Weighted clusters for the SU(4) Heisenberg model on an eight-coordinated hexagonal net, J = (0.6, 1)

SU(4) spins, each with four colours, sit on an infinite eight-coordinated hexagonal net. Its 3D cell has three sites (A1 to A3), and A2(1,0,0) is A2 shifted by (1,0,0) cells. Each cell's twelve bonds form two symmetry classes:
class 1, J₁ = 0.6: A1–A2, A1–A2(1,0,0), A1–A3, A1–A3(0,−1,0), A2–A3, A2–A3(−1,−1,0) (making sheets)
class 2, J₂ = 1: A1–A2(1,1,1), A1–A2(1,1,−1), A1–A3(1,0,1), A1–A3(1,0,−1), A2–A3(0,−1,1), A2–A3(0,−1,−1) (making one-dimensional strands)
H = Σ J Pᵢⱼ counts each bond once. Pᵢⱼ swaps two sites' colours. Bound the ground-state energy per site, e.

Bounds are rounded outwards (lower ones down, upper ones up), and a tiny safety margin can shift even round values. Unless stated otherwise, gaps and percentages come from the printed numbers.

Let p₁, p₂ be the means of ⟨P⟩ over each class. Then e = 1.2 p₁ + 2p₂. The contents of Young diagrams with at most four rows show 4p₂ ≥ −3 on a four-arm star (A1, A3(1,0,1), A3(1,0,−1), A2(1,1,1), A2(1,1,−1)) and 4p₁ + 4p₂ ≥ −3 on an eight-arm star. Multiplying by 0.2 and 0.3 and summing gives e ≥ −1.5000.

Any state bounds e from above. These repeat a unit along the given cell vectors, perhaps with commuting or disjoint gates on top, so that interval arithmetic can evaluate them on the infinite lattice.
optimized unit | repeated by | e ≤
three unentangled spins | (1,0,0) (0,1,0) (0,0,1) | 10⁻⁶
one 8-site and one 4-site cluster | (1,1,−2) (1,0,1) (0,1,1) | −0.4324
one 8-site and one 4-site cluster joined by six 2-site gates | (1,1,−2) (1,0,1) (0,1,1) | −0.4631

For Anderson's cluster bound, spread one cell's total couplings, 3.6 for p₁ and 6 for p₂, over the matching terms in a cluster, to make an operator W. Averaged over its symmetry copies, ⟨W⟩ = 3e in the ground state, so e ≥ λ/3 for its lowest eigenvalue λ. The weights can be tuned, and other terms added with weights that cancel over equivalent places, since neither changes that average. These are four of 28 clusters tried with tuned weights, each the best trade-off of bound and simplicity in its size range, except III, picked as a weaker contrast:
I, a class-1 triangle with three of its 18 neighbours: A1, A2, A3, A3(0,−1,0), A1(−1,−1,1), A1(−1,−1,−1)
II, a class-1 bond with six of its 13 neighbours: A1, A2, A3, A3(0,−1,0), A1(−1,−1,1), A1(−1,−1,−1), A3(0,−1,1), A3(0,−1,−1)
III, a class-2 square with four of its 23 neighbours: A1, A3(1,0,1), A2(1,1,0), A3(1,0,−1), A2(1,0,0), A1(1,1,0), A3(0,−1,0), A3(1,1,0)
IV, a class-1 bond with eight of its 13 neighbours: A1, A2, A3, A3(0,−1,0), A2(1,0,0), A1(−1,0,0), A1(−1,−1,1), A1(−1,−1,−1), A3(0,−1,1), A3(0,−1,−1)

The table has certified lower bounds on e, with the number of free weights in brackets. The gap is from a row's best bound to the best trial state's energy, relative to 1.2631, that state's depth below the infinite-temperature energy 0.8.
cluster | sites | bonds by class | equal weights | tuned weights | added pair terms | added three-site terms | gap | seconds
I | 6 | 4+4 | −2.2239 | −1.9969 (4) | none free | −1.9969 (6) | 121% | 0.3
II | 8 | 4+6 | −1.9289 | −1.6091 (5) | −1.6052 (7) | −1.5920 (13) | 89% | 1
III | 8 | 6+4 | −2.4273 | −2.2088 (2) | none free | none free | 138% | 0.5
IV | 10 | 7+6 | −1.8645 | −1.4177 (8) | −1.4119 (17) | not run | 75% | 10
On IV, tuned weights close 32% of the gap from −1.8645 and added pair terms 0.41%. The 6 sites of I beat the 8 of III by 0.2119.

Number the sites of IV from 1 to 10. Each row's terms share its weight evenly.
for | terms | equal weight | mean in a ground state of that W | tuned weight
p₁ | 1–2 | 18/35 | −0.014 | 1.142
p₁ | 1–3 | 18/35 | −0.887 | 0.017
p₁ | 1–4 | 18/35 | −0.279 | 0.028
p₁ | 1–5 | 18/35 | −0.845 | 0
p₁ | 2–3 | 18/35 | −0.165 | 1.219
p₁ | 2–6 | 18/35 | −0.221 | 1.194
p₁ | 4–5 | 18/35 | −0.730 | 0
p₂ | 2–7, 2–8 | 2 | −0.355 | 3.037
p₂ | 2–9, 2–10 | 2 | −0.804 | 2.642
p₂ | 4–7, 4–8 | 2 | −0.830 | 0.321
Equal weights let p₁ be −0.887 on 1–3 but −0.014 on the equivalent 1–2. Tuning gives these two terms the weights 0.017 and 1.1, and both means become −0.232 in a mixture of the tuned W's lowest states. For the Young diagrams [4,2,2,2], [4,3,2,1], [5,2,2,1], [3,3,2,2], [3,3,3,1], W's lowest levels are −4.2532, −4.2532, −4.2532, −4.2529, −4.2529, and no other sector goes below the least of them. With these rounded weights, interval Cholesky factorization proves W ≥ −4.2532, so e ≥ −1.4178. The table's −1.4177 comes from a separate certificate, with the weights tuned to seven decimals.

That optimum still tells apart operators that the lattice makes equivalent. Added terms equalize the sets (a), (b) and (c) in turn, each the best of up to four tried, using five of the nine further free weights.
set | added terms | mean just before its turn | weight
(a) | P on 2–4 | 0.324 | 0.063
(a) | P on 3–6 | 0.722 | 0.014
(a) | P on 7–9, 8–10 | 0.068 | −0.077
(b) | P on 3–9, 3–10 | 0.451 | 0.03
(b) | P on 6–7, 6–8 | 0.233 | −0.03
(c) | P on 1–6 | 0.750 | 0.006
(c) | P on 2–5 | 0.469 | −0.001
(c) | P on 3–4 | 0.475 | −0.005
The ten earlier weights are now 1.188, 0.018, 0.057, 0, 1.129, 1.208, 0, 3.076, 2.659, 0.265. With this rounding, W ≥ −4.2375, so e ≥ −1.4125, a gain of 0.0053. With unrounded weights, the three steps bring 66%, 26% and 8% of the gain. The table's −1.4119 comes from a separate certificate, with all 17 free weights tuned to seven decimals.

The best lower bound is the table's entry for IV with added pair terms, whose certificate isn't printed. So −1.4119 ≤ e ≤ −0.4631, which is 0.4631 to 1.4119 below the unentangled state's 0.
uncertified mean | optimum of cluster IV | best trial state | difference × coefficient in e
p₁ | −0.2410 | 0.1874 | 0.5141
p₂ | −0.5613 | −0.3440 | 0.4346
The last column adds up to 0.9487, which differs from cluster IV's gap of 0.9488 owing to rounding.

Retuning cluster II, without added terms, at other values of J₁ gives these bounds, beside its uncertified means:
J₁ | e ≥ | p₁ | p₂
0 | −1.4001 | 0.25 | −0.70
0.2 | −1.3544 | −0.03 | −0.67
0.4 | −1.4210 | −0.32 | −0.58
0.8 | −1.8535 | −0.65 | −0.41
1 | −2.1248 | −0.70 | −0.36
1.4 | −2.7182 | −0.79 | −0.26
Used as a trial state at another J₁, the original ground state has energy e + (2p₁)(J₁ − 0.6), which can't be below that row's bound. Since e ≤ −0.4631, J₁ = 0 gives p₁ ≤ (−1.4001 + 0.4631)/(−1.2) ≤ 0.781.